Sharing the field among bonds: the XYZ model in a field on a star with five arms

Each site has a spin ½ with Pauli matrices X, Y, Z, and a string is a product of these. Enclose the lowest eigenvalue E₀ of
  (a) H = −5X₁X₂ − 5X₁X₃ − 5X₁X₄ − 5X₁X₅ − 5X₁X₆ − 3Z₁ − 4Z₂ − 4Z₃ − 4Z₄ − 4Z₅ − 4Z₆
  (b) H = −17X₁X₂ − 7Y₁Y₂ + Z₁Z₂ − 17X₁X₃ − 7Y₁Y₃ + Z₁Z₃ − 17X₁X₄ − 7Y₁Y₄ + Z₁Z₄ − 17X₁X₅ − 7Y₁Y₅ + Z₁Z₅ − 17X₁X₆ − 7Y₁Y₆ + Z₁Z₆ − 60Z₁ − 12Z₂ − 12Z₃ − 12Z₄ − 12Z₅ − 12Z₆
  (c) H = −4X₁X₂ − 2Y₁Y₂ − Z₁Z₂ − 4X₁X₃ − 2Y₁Y₃ − Z₁Z₃ − 4X₁X₄ − 2Y₁Y₄ − Z₁Z₄ − 4X₁X₅ − 2Y₁Y₅ − Z₁Z₅ − 4X₁X₆ − 2Y₁Y₆ − Z₁Z₆ − 3Z₁ − 3Z₂ − 3Z₃ − 3Z₄ − 3Z₅ − 3Z₆
  (d) H = −5X₁X₂ − 2Y₁Y₂ − Z₁Z₂ − 3X₁X₃ + Z₁Z₃ − 4X₁X₄ − Y₁Y₄ − 4X₁X₅ − Y₁Y₅ − 4X₁X₆ − Y₁Y₆ − 10Z₁ − 2Z₂ − 2Z₃ − 2Z₄ − 2Z₅ − 2Z₆

Bounds are rounded outwards (lower ones down, upper ones up). Percentages come from the rounded numbers as printed.

(a) Giving each term its own lowest eigenvalue, E₀ ≥ −48. On one bond, ZZ = q = ±1 is conserved, so YY = −qXX and the second Z is q times the first. That leaves two anticommuting strings, so xXX + yYY + zZZ with fields −b and −b′ has the lowest level qz − √((x − qy)² + (b + qb′)²), listed below for q = 1 and then −1. Each site's field may be divided among its bonds so as to raise the total. Split H into the left sides of
  −5X₁X₂ − Z₁ − 4Z₂ ≥ min(−√(5² + 5²), −√(5² + 3²)) = −5√2
  −5X₁X₃ − (1/2)Z₁ − 4Z₃ ≥ min(−√(5² + (9/2)²), −√(5² + (7/2)²)) = −√181/2
  −5X₁X₄ − (1/2)Z₁ − 4Z₄ ≥ −√181/2
  −5X₁X₅ − (1/2)Z₁ − 4Z₅ ≥ −√181/2
  −5X₁X₆ − (1/2)Z₁ − 4Z₆ ≥ −√181/2
So E₀ ≥ −5√2 − 2√181 ≥ −33.9784.

For an upper bound, take these blocks side by side (unnormalized, with Z = 1 on ↑):
  6|↑⟩ + 5|↓⟩ on site 1, with ⟨X₁⟩ = 60/61, ⟨Z₁⟩ = 11/61
  2|↑⟩ + |↓⟩ on site 2, with ⟨X₂⟩ = 4/5, ⟨Z₂⟩ = 3/5
  2|↑⟩ + |↓⟩ on site 3, with ⟨X₃⟩ = 4/5, ⟨Z₃⟩ = 3/5
  2|↑⟩ + |↓⟩ on site 4, with ⟨X₄⟩ = 4/5, ⟨Z₄⟩ = 3/5
  2|↑⟩ + |↓⟩ on site 5, with ⟨X₅⟩ = 4/5, ⟨Z₅⟩ = 3/5
  2|↑⟩ + |↓⟩ on site 6, with ⟨X₆⟩ = 4/5, ⟨Z₆⟩ = 3/5
A term's mean is the product of its parts' means in the blocks. This gives ⟨H⟩ = −5·(60/61)·(4/5) − 5·(60/61)·(4/5) − 5·(60/61)·(4/5) − 5·(60/61)·(4/5) − 5·(60/61)·(4/5) − 3·(11/61) − 4·(3/5) − 4·(3/5) − 4·(3/5) − 4·(3/5) − 4·(3/5) = −1965/61 ≤ −32.2131.

Hence −33.9784 ≤ E₀ ≤ −32.2131, a gap of 5.5% of the trial energy's depth below the spectrum's mean (at 0). Numerically (uncertified) E₀ ≈ −32.5677, so the lower bound has 80% of the slack.

(b) Term by term, E₀ ≥ −245. Split H into the left sides of
  −17X₁X₂ − 7Y₁Y₂ + Z₁Z₂ − 12Z₁ − 12Z₂ ≥ min(1 − √(10² + 24²), −1 − √(24² + 0²)) = −25
  −17X₁X₃ − 7Y₁Y₃ + Z₁Z₃ − 12Z₁ − 12Z₃ ≥ −25
  −17X₁X₄ − 7Y₁Y₄ + Z₁Z₄ − 12Z₁ − 12Z₄ ≥ −25
  −17X₁X₅ − 7Y₁Y₅ + Z₁Z₅ − 12Z₁ − 12Z₅ ≥ −25
  −17X₁X₆ − 7Y₁Y₆ + Z₁Z₆ − 12Z₁ − 12Z₆ ≥ −25
So E₀ ≥ −125.

Both values of q tie on every bond, as these fields are tuned to make a product state exact. With ⟨Z⟩ = 2/3 and ⟨X⟩ = √5/3 on every site, ⟨H⟩ = −85·(5/9) + 5·(4/9) − 120·(2/3) = −125. The bounds meet, so E₀ = −125.

(c) Term by term, E₀ ≥ −53. Split H into the left sides of
  −4X₁X₂ − 2Y₁Y₂ − Z₁Z₂ − Z₁ − 3Z₂ ≥ min(−1 − √(2² + 4²), 1 − √(6² + 2²)) = −1 − 2√5
  −4X₁X₃ − 2Y₁Y₃ − Z₁Z₃ − (1/2)Z₁ − 3Z₃ ≥ min(−1 − √(2² + (7/2)²), 1 − √(6² + (5/2)²)) = −11/2
  −4X₁X₄ − 2Y₁Y₄ − Z₁Z₄ − (1/2)Z₁ − 3Z₄ ≥ −11/2
  −4X₁X₅ − 2Y₁Y₅ − Z₁Z₅ − (1/2)Z₁ − 3Z₅ ≥ −11/2
  −4X₁X₆ − 2Y₁Y₆ − Z₁Z₆ − (1/2)Z₁ − 3Z₆ ≥ −11/2
So E₀ ≥ −23 − 2√5 ≥ −27.4722.

For an upper bound, take these blocks side by side:
  6|↑↑⟩ − 3|↑↓⟩ − 4|↓↑⟩ + 2|↓↓⟩ on sites 1 and 4, with ⟨X₁⟩ = −12/13, ⟨Y₁⟩ = ⟨Y₁Y₄⟩ = 0, ⟨Z₁⟩ = 5/13, ⟨Z₄⟩ = 3/5, ⟨X₁X₄⟩ = 48/65, ⟨Z₁Z₄⟩ = 3/13
  2|↑⟩ − |↓⟩ on site 2, with ⟨X₂⟩ = −4/5, ⟨Y₂⟩ = 0, ⟨Z₂⟩ = 3/5
  2|↑⟩ − |↓⟩ on site 3, with ⟨X₃⟩ = −4/5, ⟨Y₃⟩ = 0, ⟨Z₃⟩ = 3/5
  2|↑⟩ − |↓⟩ on site 5, with ⟨X₅⟩ = −4/5, ⟨Y₅⟩ = 0, ⟨Z₅⟩ = 3/5
  2|↑⟩ − |↓⟩ on site 6, with ⟨X₆⟩ = −4/5, ⟨Y₆⟩ = 0, ⟨Z₆⟩ = 3/5
This gives ⟨H⟩ = −4·(−12/13)·(−4/5) − (5/13)·(3/5) − 4·(−12/13)·(−4/5) − (5/13)·(3/5) − 4·(48/65) − 3/13 − 4·(−12/13)·(−4/5) − (5/13)·(3/5) − 4·(−12/13)·(−4/5) − (5/13)·(3/5) − 3·(5/13) − 3·(3/5) − 3·(3/5) − 3·(3/5) − 3·(3/5) − 3·(3/5) = −339/13 ≤ −26.0769.

Hence −27.4722 ≤ E₀ ≤ −26.0769, a gap of 5.4% of the trial energy's depth below the spectrum's mean (at 0). Numerically E₀ ≈ −26.3972, so the lower bound has 77% of the slack.

(d) Term by term, E₀ ≥ −47. Split H into the left sides of
  −5X₁X₂ − 2Y₁Y₂ − Z₁Z₂ − 2Z₁ − 2Z₂ ≥ min(−1 − √(3² + 4²), 1 − √(7² + 0²)) = −6
  −3X₁X₃ + Z₁Z₃ − 2Z₁ − 2Z₃ ≥ min(1 − √(3² + 4²), −1 − √(3² + 0²)) = −4
  −4X₁X₄ − Y₁Y₄ − 2Z₁ − 2Z₄ ≥ min(−√(3² + 4²), −√(5² + 0²)) = −5
  −4X₁X₅ − Y₁Y₅ − 2Z₁ − 2Z₅ ≥ −5
  −4X₁X₆ − Y₁Y₆ − 2Z₁ − 2Z₆ ≥ −5
So E₀ ≥ −25.

With ⟨Z⟩ = 1/2 and ⟨X⟩ = √3/2 on every site, ⟨H⟩ = −20·(3/4) − 20·(1/2) = −25. The bounds meet, so E₀ = −25.